The head of the 3 ← 0 band of ¹³⁷Ba³⁵Cl

For the ²Σ⁺ state of ¹³⁷Ba³⁵Cl, with electron spin ignored, let ρ = r/(2.709 Å) > 0 be the scaled bond length and z = 1 − 1/ρ. At rotational quantum number J, in cm⁻¹,

H_J = 0.08247(−d²/dρ² + J(J + 1)/ρ²) + V, V = 231000z² − 292000z³ − 283000z⁴ − 110000z⁵ + 16000000z⁶.

The constant B = 0.08247 belongs to the reduced mass 27.854 u. V was fitted to CCSD(T)/def2-TZVPP energies from 2.46 to 3.05 Å (rms error 0.7 cm⁻¹ about its unrounded minimum) and made to keep a single well outside that range; the rounded numbers define H_J.

Its eigenvalues are E(v, J), v = 0, 1, …. The R branch has lines R(J) = E(3, J + 1) − E(0, J). Find a J at which they stop rising and turn back, and prove it. All claims are about this model, not about experiment.

Bounds, including derived ones, are rounded outwards (lower ones down, upper ones up). Widths come from the rounded bounds, not all of which are printed.

An uncertified grid solution has rotational constants B₀ = 0.082302 and B₃ = 0.081290. With m = J + 1 the lines are then near 816.97 + 0.163592m − 0.001012m², highest at J ≈ 79.8. The centrifugal term −4Dm³, with D = 0.08247²/231000 = 2.94×10⁻⁸, moves this to 78.7, and the grid's own lines peak at J = 78. A proof needs opposite signs for

R(78) − R(77) = E(3, 79) − E(3, 78) − E(0, 78) + E(0, 77),
R(79) − R(78) = E(3, 80) − E(3, 79) − E(0, 79) + E(0, 78).

Upper bounds alone decide neither. Sharp lower bounds up to v = 3 need a rough one on v = 4. Sturm's theorem gives V ≥ 188000(z − 0.0014)² − 2 on z < 1. This Kratzer potential has the exact levels 188000·0.9986²·(1 − g/n²) − 2, with g = 188000/0.08247 = 2279616.83 and n = v + ½ + √(g + (J + ½)²). Hence E(4, 77) ≥ 1598.8 (n = 1516.327728), E(4, 78) ≥ 1611.4 (n = 1516.379321), E(4, 79) ≥ 1624.2 (n = 1516.431573) and E(4, 80) ≥ 1637.2 (n = 1516.484484).

At J = 79, the 4 functions ρ^(1651.5 + k) exp(−1640ρ), k = 0, 1, 2, 3, have Ritz values θ = 656.7422, 928.8422, 1199.1168, 1467.6475, rounded up. The residuals (H − θᵢ)φᵢ of the Ritz vectors have the Gram matrix

G ≈ [1.15411, −8.13607, 1.01563, 0.515927; −8.13607, 58.4307, −18.4265, 6.81619; 1.01563, −18.4265, 143.862, −42.3940; 0.515927, 6.81619, −42.3940, 281.622].

The distances to 1624.2 are d = 967.458, 695.358, 425.083, 156.553. Lehmann's lower bounds are the eigenvalues of the matrix form of Temple's formula,

θᵢδᵢⱼ − Gᵢⱼ/√(dᵢdⱼ) ≈ [656.7410, 0.0099, −0.0016, −0.0013; 0.0099, 928.7581, 0.0339, −0.0207; −0.0016, 0.0339, 1198.7783, 0.1643; −0.0013, −0.0207, 0.1643, 1465.8486],

namely E(0, 79) ≥ 656.7409, E(1, 79) ≥ 928.7581, E(2, 79) ≥ 1198.7782 and E(3, 79) ≥ 1465.8486.

The table's first two rows take their upper bounds from ρ^1651.5 to ρ^1654.5, times exp(−1640ρ), and each later row adds one power at either end. Widths of enclosures are relative to 2B = 0.16494, the spacing of lines near the band's origin. Bounds that are not printed are kept to 7 decimals. Lehmann's times leave out optimizing the Kratzer potential and the exponents.

lower bounds | width of E(0, 79) | width of E(3, 79) | R(78) − R(77) | R(79) − R(78) | time
Kratzer | 10200% | 53800% | [−106, 106] | [−106, 106] | 300 ms
Lehmann, 4 functions | 0.79% | 1090% | [−1.8, 1.9] | [−1.9, 1.9] | 20 ms
Lehmann, 6 functions | 0.0033% | 1050% | [−1.8, 1.8] | [−1.8, 1.8] | 30 ms
Lehmann, 8 functions | 6.1×10⁻⁵% | 1.4% | [−0.0006, 0.0043] | [−0.0026, 0.0022] | 30 ms
Lehmann, 10 functions | 6.1×10⁻⁵% | 0.030% | [0.001803, 0.001899] | [−0.00031, −0.00020] | 40 ms
Lehmann, 12 functions | 6.1×10⁻⁵% | 0.00067% | [0.0018513, 0.0018537] | [−0.0002519, −0.0002496] | 50 ms
Lehmann, 14 functions | 6.1×10⁻⁵% | 6.1×10⁻⁵% | [0.0018523, 0.0018527] | [−0.0002509, −0.0002505] | 60 ms

Both signs are first decided with 10 functions. The last row gives

J | E(0, J) | E(3, J + 1) | R(J)
77 | [631.0125039, 631.0125040] | [1454.5181719, 1454.5181720] | [823.5056679, 823.5056681]
78 | [643.7955936, 643.7955937] | [1467.3031141, 1467.3031142] | [823.5075204, 823.5075206]
79 | [656.7411023, 656.7411024] | [1480.2483721, 1480.2483722] | [823.5072697, 823.5072699]

So the R branch of ¹³⁷Ba³⁵Cl turns back at J = 78, about 6.54 cm⁻¹ above the band's origin. The rigid estimate 79.8 is 2 lines too late, and the corrected one, 78.7, is 1 line too late.

Gaps and ratios use the printed bounds unless stated. Intermediate decimals and uncertified values are each rounded from full precision, but the formula for the lines and both estimates of J use the printed constants.